Order of two Bloch levels at R in a tetragonal lattice with space group P4₂/mmc

A particle in the infinite continuum has H = −∇² + V, with

V = 0.8 C₁ − 0.5 C₂
C₁ = cos x cos z − cos y cos z
C₂ = cos 2x cos z − cos 2y cos z

The coordinates are the phases bᵢ·r of the cell's reciprocal basis, so ∇² = ∂x² + ∂y² + 0.25∂z², with energies in units of ħ²b₁²/2m. Reciprocal vectors G = (h, j, l) have integer entries, and |G|² = h² + j² + 0.25l².

At Bloch vector k = (1/2, 0, 1/2), sector A is even under (x, y, z) → (x, −y, z), and odd under (−x, −y, −z) and (x, −y, −z). Sector B is odd under (−x, y, z), (−x, y, −z) and (−x, −y, z). Bound their lowest levels, E_A and E_B, and Δ = E_B − E_A.

Bounds are rounded outwards (lower ones down, upper ones up), and each term in a sum's upper bound is rounded up. Percentages, and bounds on Δ for this V, come from the printed numbers.

Term by term V ≥ −(0.8×2 + 0.5×2) = −2.6, and subdividing the cell proves V ≥ v = −1.97.

Sector A has symmetrized waves of kinetic energy 0.3125, 0.8125, 1.3125, …, of which ten are needed.

function | kinetic energy t | mean square
f₁ = cos(x/2) sin(z/2) | 0.3125 | 1/4
f₂ = cos(x/2) sin(3z/2) | 0.8125 | 1/4
f₃ = cos(x/2) cos y sin(z/2) | 1.3125 | 1/8
f₄ = cos(x/2) cos y sin(3z/2) | 1.8125 | 1/8
f₅ = cos(3x/2) sin(z/2) | 2.3125 | 1/4
f₆ = cos(3x/2) sin(3z/2) | 2.8125 | 1/4
f₇ = cos(x/2) cos 2y sin(z/2) | 4.3125 | 1/8
f₈ = cos(x/2) cos 2y sin(3z/2) | 4.8125 | 1/8
f₉ = cos(5x/2) sin(z/2) | 6.3125 | 1/4
f₁₀ = cos(5x/2) sin(3z/2) | 6.8125 | 1/4

C₁f₁ = −(1/4) f₁ + (1/4) f₂ + (1/2) f₃ − (1/2) f₄ − (1/4) f₅ + (1/4) f₆
C₂f₁ = −(1/4) f₅ + (1/4) f₆ + (1/2) f₇ − (1/2) f₈ − (1/4) f₉ + (1/4) f₁₀
Vf₁ = −0.2 f₁ + 0.2 f₂ + 0.4 f₃ − 0.4 f₄ − 0.075 f₅ + 0.075 f₆ − 0.25 f₇ + 0.25 f₈ + 0.125 f₉ − 0.125 f₁₀

So f₁ has energy θ = 0.3125 − 0.2 = 0.1125, and squared couplings (after normalization) w₂ = 0.2² = 0.04, w₃ = 0.4²/2 = 0.08, w₄ = 0.4²/2 = 0.08, w₅ = 0.075² = 0.005625, w₆ = 0.075² = 0.005625, w₇ = 0.25²/2 = 0.03125, w₈ = 0.25²/2 = 0.03125, w₉ = 0.125² = 0.015625 and w₁₀ = 0.125² = 0.015625. W = V − v is nonnegative with mean 1.77 in f₁, so Cauchy–Schwarz gives W ≥ |Wf₁⟩⟨Wf₁|/⟨f₁, Wf₁⟩ (Aronszajn). This rank-one term lifts the lowest level of −∇² + v from −1.6575 to at least E, for any E between that and the next level, −1.1575, at which Σ w/(t + v − E) ≤ 1.77²/(E + 1.6575) − 1.77. At E = −1.17 the left side is 0.04/0.0125 + 0.08/0.5125 + 0.08/1.0125 + 0.005625/1.5125 + 0.005625/2.0125 + 0.03125/3.5125 + 0.03125/4.0125 + 0.015625/5.5125 + 0.015625/6.0125 ≤ 3.200 + 0.157 + 0.080 + 0.004 + 0.003 + 0.009 + 0.008 + 0.003 + 0.003 = 3.467 and the right is at least 4.656, so E_A ≥ −1.17. V averages 0 in f₂, so f₁ + u f₂ has energy (0.1125 + 0.4 u + 0.8125 u²)/(1 + u²), and u = −0.27 gives E_A ≤ 0.06.

Sector B starts at t = 0.3125, 0.8125, 1.3125, …, of which ten are needed.

function | t | mean square
g₁ = sin(x/2) cos(z/2) | 0.3125 | 1/4
g₂ = sin(x/2) cos(3z/2) | 0.8125 | 1/4
g₃ = sin(x/2) cos y cos(z/2) | 1.3125 | 1/8
g₄ = sin(x/2) cos y cos(3z/2) | 1.8125 | 1/8
g₅ = sin(3x/2) cos(z/2) | 2.3125 | 1/4
g₆ = sin(3x/2) cos(3z/2) | 2.8125 | 1/4
g₇ = sin(x/2) cos 2y cos(z/2) | 4.3125 | 1/8
g₈ = sin(x/2) cos 2y cos(3z/2) | 4.8125 | 1/8
g₉ = sin(5x/2) cos(z/2) | 6.3125 | 1/4
g₁₀ = sin(5x/2) cos(3z/2) | 6.8125 | 1/4

C₁g₁ = −(1/4) g₁ − (1/4) g₂ − (1/2) g₃ − (1/2) g₄ + (1/4) g₅ + (1/4) g₆
C₂g₁ = −(1/4) g₅ − (1/4) g₆ − (1/2) g₇ − (1/2) g₈ + (1/4) g₉ + (1/4) g₁₀
Vg₁ = −0.2 g₁ − 0.2 g₂ − 0.4 g₃ − 0.4 g₄ + 0.325 g₅ + 0.325 g₆ + 0.25 g₇ + 0.25 g₈ − 0.125 g₉ − 0.125 g₁₀

Here θ = 0.3125 − 0.2 = 0.1125, and w₂ = 0.2² = 0.04, w₃ = 0.4²/2 = 0.08, w₄ = 0.4²/2 = 0.08, w₅ = 0.325² = 0.105625, w₆ = 0.325² = 0.105625, w₇ = 0.25²/2 = 0.03125, w₈ = 0.25²/2 = 0.03125, w₉ = 0.125² = 0.015625 and w₁₀ = 0.125² = 0.015625. Now W has mean 1.77, and E = −1.17 lies between −1.6575 and −1.1575. The sum is 0.04/0.0125 + 0.08/0.5125 + 0.08/1.0125 + 0.105625/1.5125 + 0.105625/2.0125 + 0.03125/3.5125 + 0.03125/4.0125 + 0.015625/5.5125 + 0.015625/6.0125 ≤ 3.200 + 0.157 + 0.080 + 0.070 + 0.053 + 0.009 + 0.008 + 0.003 + 0.003 = 3.583, against 1.77²/0.4875 − 1.77 ≥ 4.656, so E_B ≥ −1.17. V averages 0 in g₂, so g₁ + u g₂ has energy (0.1125 − 0.4 u + 0.8125 u²)/(1 + u²), and u = 0.27 gives E_B ≤ 0.06.

So far −1.23 ≤ Δ ≤ 1.23, which leaves the order open. Now let P project on a sector's n functions of least kinetic energy, listed above or not. Ritz's upper bound ignores the rest. Schur's lower bound keeps the couplings to them, but lowers V to −1.97 among them. Aronszajn's lowers W = V + 1.97 ≥ 0 to WP(PWP)⁻¹PW, and also bounds the second level, which Temple's inequality needs.

sector | n | Ritz (upper) | Schur | Aronszajn | Temple | (upper − best lower)/splitting | time
A | 1 | 0.12 | −1.20 | −1.17 | no bound | 4510% | 5 ms
A | 3 | −0.05 | −0.53 | −0.44 | no bound | 1363% | 5 ms
A | 8 | −0.146 | −0.223 | −0.215 | −0.418 | 241% | 4 ms
A | 18 | −0.185 | −0.199 | −0.199 | −0.263 | 49% | 6 ms
A | 41 | −0.19531 | −0.19575 | −0.19573 | −0.20009 | 1.5% | 10 ms
A | 91 | −0.1956678 | −0.1956766 | −0.1956765 | −0.1958405 | 0.030% | 25 ms
A | 202 | −0.19567577 | −0.19567579 | −0.19567580 | −0.19567622 | 7.0×10⁻⁵% | 0.1 s
B | 1 | 0.12 | −1.20 | −1.17 | no bound | 4510% | 4 ms
B | 3 | −0.03 | −0.54 | −0.46 | no bound | 1503% | 6 ms
B | 8 | −0.182 | −0.257 | −0.245 | −0.417 | 220% | 5 ms
B | 18 | −0.210 | −0.229 | −0.228 | −0.317 | 63% | 7 ms
B | 41 | −0.22378 | −0.22436 | −0.22434 | −0.23053 | 2.0% | 12 ms
B | 91 | −0.2242726 | −0.2242808 | −0.2242807 | −0.2244464 | 0.028% | 23 ms
B | 202 | −0.22428011 | −0.22428016 | −0.22428016 | −0.22428136 | 0.00017% | 92 ms

Hence −0.02860439 ≤ Δ ≤ −0.02860432, and B is lower. Among all the levels at this k (uncertified), E_A is band 2 and E_B is band 1.

First-order perturbation theory gives Δ = 0, missing the splitting. Second order gives 0.1125 − 0.04/0.5 − 0.08/1 − 0.08/1.5 − 0.005625/2 − 0.005625/2.5 − 0.03125/4 − 0.03125/4.5 − 0.015625/6 − 0.015625/6.5 ≈ −0.1257 for A, which is provably too high, by about 245% of |Δ|. For B it gives 0.1125 − 0.04/0.5 − 0.08/1 − 0.08/1.5 − 0.105625/2 − 0.105625/2.5 − 0.03125/4 − 0.03125/4.5 − 0.015625/6 − 0.015625/6.5 ≈ −0.2157, which is provably too high, by about 30% of |Δ|.

By Hellmann–Feynman, ⟨C⟩ is a level's slope in that term's amplitude. The means in the converged states are uncertified.

term | mean in f₁ | in state A | in g₁ | in state B
C₁ | −1/4 | −0.93 | −1/4 | −0.90
C₂ | 0 | 0.17 | 0 | 0.22

Removing any one term leaves a proved |Δ| ≤ 0.000001.